Two-sided bounds for a Dirac particle in the cut-off Coulomb potential

In the continuum in three dimensions (ħ = c = 1, unit mass), the radial Dirac equations are G′ + κG/r = (1 + E − V)F and F′ − κF/r = (1 − E + V)G, with V = −2/(r + 3). Bound the lowest level above −1 for κ = −1 (1s1/2), κ = −2 (2p3/2) and κ = 1 (2p1/2). Errors are relative to the binding energy 1 − E.

Bounds are rounded outwards (lower ones down, upper ones up). Errors come from the printed numbers.

Eliminating F shows that Q = ∫[(G′ + κG/r)²/(1 + E − V) + (1 − E + V)G²] dr vanishes on an eigenfunction. Its denominator is positive for E > −1, as V ≤ 0. Completing the square with any guess y(r) for −F/G gives Q ≥ ∫(1 + y²)(L − E)G² dr, where L = V + (1 − y² + y′ − 2κy/r)/(1 + y²). So E ≥ inf L. Since Q falls as E rises, any G with Q < 0 at a trial energy under 1 puts a level below it (Talman's minimax). Averages are taken in G². From a simple start, and with coefficients from convex optimization, each step adds the term that does best and can be rounded and proved in interval arithmetic, with near ties going to the shorter formula. A few of the others, picked by rank, are compared with it, using unrounded and uncertified optima. The tables give L at a few radii, the lower bound's error, and the time to round and prove it. Errors are measured from the middle of a validated node count's interval.

Take κ = −1 (1s1/2).
1. With y = 0.2, L = V + (0.96 + 0.4/r)/1.04 ≥ 0.712, tightest at r ≈ 2.3.
2. Adding e^(−0.5r) removes 89% of the error. That gain would be 99% as large with r/√(25 + r²) and 63% with r/√(100 + r²). With y = 0.24 − 0.233e^(−0.5r), y′ + 2y/r = 0.48/r + 0.1165(r − 4)e^(−0.5r)/r and L ≥ 0.7445, tightest at r ≈ 0.63 and 3.1.
3. Adding e^(−0.1r) removes 79% of the error. That gain would be 98% as large with 1/(5 + r) and 7.7% with r e^(−r). With y = 0.35 − 0.17e^(−0.5r) − 0.15887e^(−0.1r), y′ + 2y/r = 0.7/r + 0.085(r − 4)e^(−0.5r)/r + 0.015887(r − 20)e^(−0.1r)/r and L ≥ 0.74769, tightest at r ≈ 1.3 and 4.7.
4. Adding r e^(−r) removes 87% of the error. That gain would be 82% as large with r/√(1 + r²) and 33% with r/(0.01 + r²). With y = 0.3517 − 0.1883e^(−0.5r) − 0.1622e^(−0.1r) + 0.02373r e^(−r), y′ + 2y/r = 0.7034/r + 0.09415(r − 4)e^(−0.5r)/r + 0.01622(r − 20)e^(−0.1r)/r + 0.02373(3 − r)e^(−r) and L ≥ 0.74843, tightest at r ≈ 0.74 and 1.9.
A node count gives 0.7485371 < E < 0.7485372.
step | L(0.6) | L(1.7) | L(3.2) | L(5.2) | L(9) | error | time
1 | 1.009 | 0.724 | 0.721 | 0.753 | 0.799 | 15% | 20 ms
2 | 0.7449 | 0.7466 | 0.7446 | 0.7514 | 0.7778 | 1.6% | 0.1 s
3 | 0.75770 | 0.74816 | 0.74822 | 0.74776 | 0.74970 | 0.34% | 0.1 s
4 | 0.74847 | 0.74844 | 0.74844 | 0.74859 | 0.74976 | 0.043% | 0.4 s
G = r e^(−0.41r) has ⟨V⟩ ≈ −0.328395 and ⟨0.41²/(1.7526 − V)⟩ ≈ 0.080946, whose sum is below −0.2474, so E ≤ 0.7526 (1.6%). G = r e^(−0.535√(r² + 6.25)) has ⟨V⟩ ≈ −0.33245401 and ⟨(0.535r/√(6.25 + r²))²/(1.748593 − V)⟩ ≈ 0.08104620, whose sum is below −0.251407, so E ≤ 0.748593 (0.022%). The Schrödinger equation gives about 0.75023, rest mass included, which these bounds exclude even without the node count.

Take κ = −2 (2p3/2).
1. With y = 0.2, L = V + (0.96 + 0.8/r)/1.04 ≥ 0.826, tightest at r ≈ 4.9.
2. Adding e^(−0.2r) removes 92% of the error. That gain would be 99.8% as large with r/√(25 + r²). With y = 0.251 − 0.178e^(−0.2r), y′ + 4y/r = 1.004/r + 0.0356(r − 20)e^(−0.2r)/r and L ≥ 0.839, tightest at r ≈ 3.6 and 10.
3. Adding r/(2 + r) removes 87% of the error. That gain would be 98% as large with r/√(4 + r²). With y = 0.082 − 0.082e^(−0.2r) + 0.1845r/(2 + r), y′ + 4y/r = 0.328/r + 0.0164(r − 20)e^(−0.2r)/r + 0.369(5 + 2r)/(2 + r)² and L ≥ 0.83992, tightest at r ≈ 3.4 and 7.5.
A node count gives 0.8400632 < E < 0.8400633.
step | L(2) | L(3.7) | L(5.8) | L(8.6) | L(10) | error | time
1 | 0.908 | 0.832 | 0.828 | 0.840 | 0.846 | 8.8% | 10 ms
2 | 0.8482 | 0.8391 | 0.8397 | 0.8393 | 0.8391 | 0.66% | 0.1 s
3 | 0.84074 | 0.83994 | 0.83998 | 0.83997 | 0.84016 | 0.090% | 0.2 s
G = r² e^(−0.39r) has ⟨V⟩ ≈ −0.232157 and ⟨0.39²/(1.8413 − V)⟩ ≈ 0.073437, whose sum is below −0.1587, so E ≤ 0.8413 (0.77%). G = r² e^(−0.457√(r² + 9)) has ⟨V⟩ ≈ −0.23585658 and ⟨(0.457r/√(9 + r²))²/(1.840098 − V)⟩ ≈ 0.07595354, whose sum is below −0.159902, so E ≤ 0.840098 (0.022%).

Take κ = 1 (2p1/2).
1. With y = −1.2/r + 0.16, y′ − 2y/r = 3.6/r² − 0.32/r and L ≥ 0.816, tightest at r ≈ 4.6.
2. Adding 1/(2 + r) removes 97% of the error. That gain would be 97% as large with e^(−0.2r). With y = −1.05/r + 0.282 − 1.155/(2 + r), y′ − 2y/r = 3.15/r² − 0.564/r + 1.155(4 + 3r)/(r(2 + r)²) and L ≥ 0.83453, tightest at r ≈ 2.1 and 6.3.
3. Adding r/√(100 + r²) removes 91% of the error. That gain would be 98% as large with r e^(−0.05r). With y = −1.17/r + 0.213 − 0.7113/(2 + r) + 0.06442r/√(100 + r²), y′ − 2y/r = 3.51/r² − 0.426/r + 0.7113(4 + 3r)/(r(2 + r)²) − 0.12884(50 + r²)/(100 + r²)^(3/2) and L ≥ 0.835083, tightest at r ≈ 1.4, 4.1 and 8.1.
A node count gives 0.8351382 < E < 0.8351383.
step | L(1) | L(3.3) | L(5.5) | L(8.3) | L(10) | error | time
1 | 1.037 | 0.827 | 0.819 | 0.836 | 0.847 | 12% | 90 ms
2 | 0.8544 | 0.83509 | 0.83463 | 0.83491 | 0.83555 | 0.37% | 0.3 s
3 | 0.835826 | 0.835112 | 0.835107 | 0.835084 | 0.835151 | 0.034% | 0.3 s
G = r² e^(−0.41r) has ⟨V⟩ ≈ −0.239410 and ⟨(3/r − 0.41)²/(1.8362 − V)⟩ ≈ 0.075549, whose sum is below −0.1638, so E ≤ 0.8362 (0.64%). G = r² e^(−0.478√(r² + 9)) has ⟨V⟩ ≈ −0.24128024 and ⟨(3/r − 0.478r/√(9 + r²))²/(1.835179 − V)⟩ ≈ 0.07645866, whose sum is below −0.164821, so E ≤ 0.835179 (0.025%).

Without the node counts, the best bounds above put E(−2) − E(−1) between 0.09132 and 0.09167, and E(1) − E(−2) between −0.00502 and −0.00474, which fixes the sign of this spin–orbit splitting.